Periodic minorants for the fluxonium potential 2φ² + 2 cos φ − 0.2 cos 2φ

A Josephson junction shunted by an inductor, at half a flux quantum, has H = 4n² + V in units of its charging energy, with V = 2φ² + 2 cos φ − 0.2 cos 2φ. Here n = −i d/dφ, and φ runs over the whole line. Bound the two lowest levels, E₀ and E₁.

Bounds, including those on π² and E₁ − E₀, are rounded outwards (lower ones down, upper ones up). Gaps come from the printed numbers.

Replacing the cosines by −2.2 leaves an oscillator of frequency √32, so E₀ ≥ 0.62 and E₁ ≥ 6.28. To do better, take a whole number M, put z = cos(φ/M), and keep the first J of the positive terms in φ² = M²[2(1 − z) + (1/3)(1 − z)² + (4/45)(1 − z)³ + …], for |φ| ≤ πM. Neumann cuts at ±πM only lower the levels, so in each parity the lesser of the inner level and the least V outside is a lower bound. With M = 2, V > 76.2 outside, as π² > 9.8, and J = 1 gives V ≥ −1.6z⁴ + 5.6z² − 16z + 13.8 inside. The inner problem's lowest even and odd states ψ have the sign of a factor G, so μₜ = ∫zᵗGψ dφ are moments of a positive measure (Handy and Bessis). Write (H − E)Gh(z) = GR, with primes for d/dz. Then ∫GRψ dφ = 0 is their recursion.
For E₀, with G = 1 and μ₀ = 1:
  R = (z² − 1)h″ + zh′ + (−1.6z⁴ + 5.6z² − 16z + 13.8 − E)h
  −1.6μₜ₊₄ + 5.6μₜ₊₂ − 16μₜ₊₁ + [0.2(5t² + 69) − E]μₜ − t(t − 1)μₜ₋₂ = 0
  μ₄ = 8.625 − 0.625E − 10μ₁ + 3.5μ₂
  μ₅ = 9.25μ₁ − 0.625Eμ₁ − 10μ₂ + 3.5μ₃
  μ₆ = (463 − 35E − 560μ₁ + 374μ₂ − 10Eμ₂ − 160μ₃)/16
At E = 4,
  h = z⁴ + 1.5z² + 0.63z + 0.33
  h′ = 4z³ + 3z + 0.63
  h″ = 12z² + 3
  R = −1.6z⁸ + 3.2z⁶ − 17.008z⁵ + 33.672z⁴ − 20.472z³ + 0.468z² + 1.524z + 0.234
R is positive for −1 < z < 1. As h > 0 too, the local energy E + R/h exceeds E, and E₀ > 4 (Barta).
For E₁, with G = sin(φ/4) and μ₀ = 1:
  R = (z² − 1)h″ + (2z + 1)h′ + (−1.6z⁴ + 5.6z² − 16z + 14.05 − E)h
  −1.6μₜ₊₄ + 5.6μₜ₊₂ − 16μₜ₊₁ + [0.05(20t² + 20t + 281) − E]μₜ + tμₜ₋₁ − t(t − 1)μₜ₋₂ = 0
  μ₄ = (281 − 20E − 320μ₁ + 112μ₂)/32
  μ₅ = (20 + 321μ₁ − 20Eμ₁ − 320μ₂ + 112μ₃)/32
  μ₆ = (1887 − 140E − 2160μ₁ + 1586μ₂ − 40Eμ₂ − 640μ₃)/64
At E = 8.26,
  h = z⁴ + z³ + 2z² + 1.4z + 0.55
  h′ = 4z³ + 3z² + 4z + 1.4
  h″ = 12z² + 6z + 4
  R = −1.6z⁸ − 1.6z⁷ + 2.4z⁶ − 12.64z⁵ + 20.11z⁴ − 2.37z³ − 4.74z² + 0.106z + 0.5845
R is positive for −1 < z < 1, with minimum 0.036 at z ≈ 0.510. Also h > 0, so E₁ > 8.26.

The table has the best bounds found for other M and J too, each with an exactly checked h. Diagonalization guides the choice of M, E and the highest moment, and the times leave out the lower orders run first. The gap is from E₀'s lower bound to its best upper bound, which is given below, relative to E₁ − E₀ ≈ 4.76.

M | J | highest moment in either parity | E₀ ≥ | E₁ ≥ | gap | seconds
2 | 1 | 12 | 4.055 | 8.46 | 0.019 | 0.2
2 | 2 | 12 | 4.135 | 8.834 | 0.0025 | 0.2
3 | 1 | 16 | 4.107 | 8.71 | 0.0084 | 0.3
3 | 3 | 20 | 4.14654 | 8.9006 | 4.6×10⁻⁵ | 0.5
4 | 4 | 32 | 4.1467534 | 8.902224 | 9.0×10⁻⁷ | 1
5 | 8 | 32 | 4.146757667 | 8.90225080 | 4.6×10⁻⁹ | 2

For M = 3 and J = 3 the potential is −6.4z⁶ + 9.6z⁴ + 6.4z³ + 7.2z² − 58.8z + 43.8. Moments up to z⁸, z¹², z¹⁶ and z²⁰ give E₀ ≥ 3.47, 4.135, 4.14644 and 4.14654.

From above, a Gaussian of variance v, and φ times it, have the energies
  1/v + 2v + 2 exp(−0.5v) − 0.2 exp(−2v)
  3/v + 6v + 2(1 − v) exp(−0.5v) − 0.2(1 − 4v) exp(−2v)

oscillator states of each parity | v | E₀ ≤ | E₁ ≤
1 | 1 | 4.186 | 9.09
4 | 0.7 | 4.1467614 | 8.902278
12 | 0.7 | 4.146757689 | 8.90225098
45 | 0.3 | 4.146757689 | 8.90225098

So the best bounds put the transition energy E₁ − E₀ in [4.755493111, 4.755493313].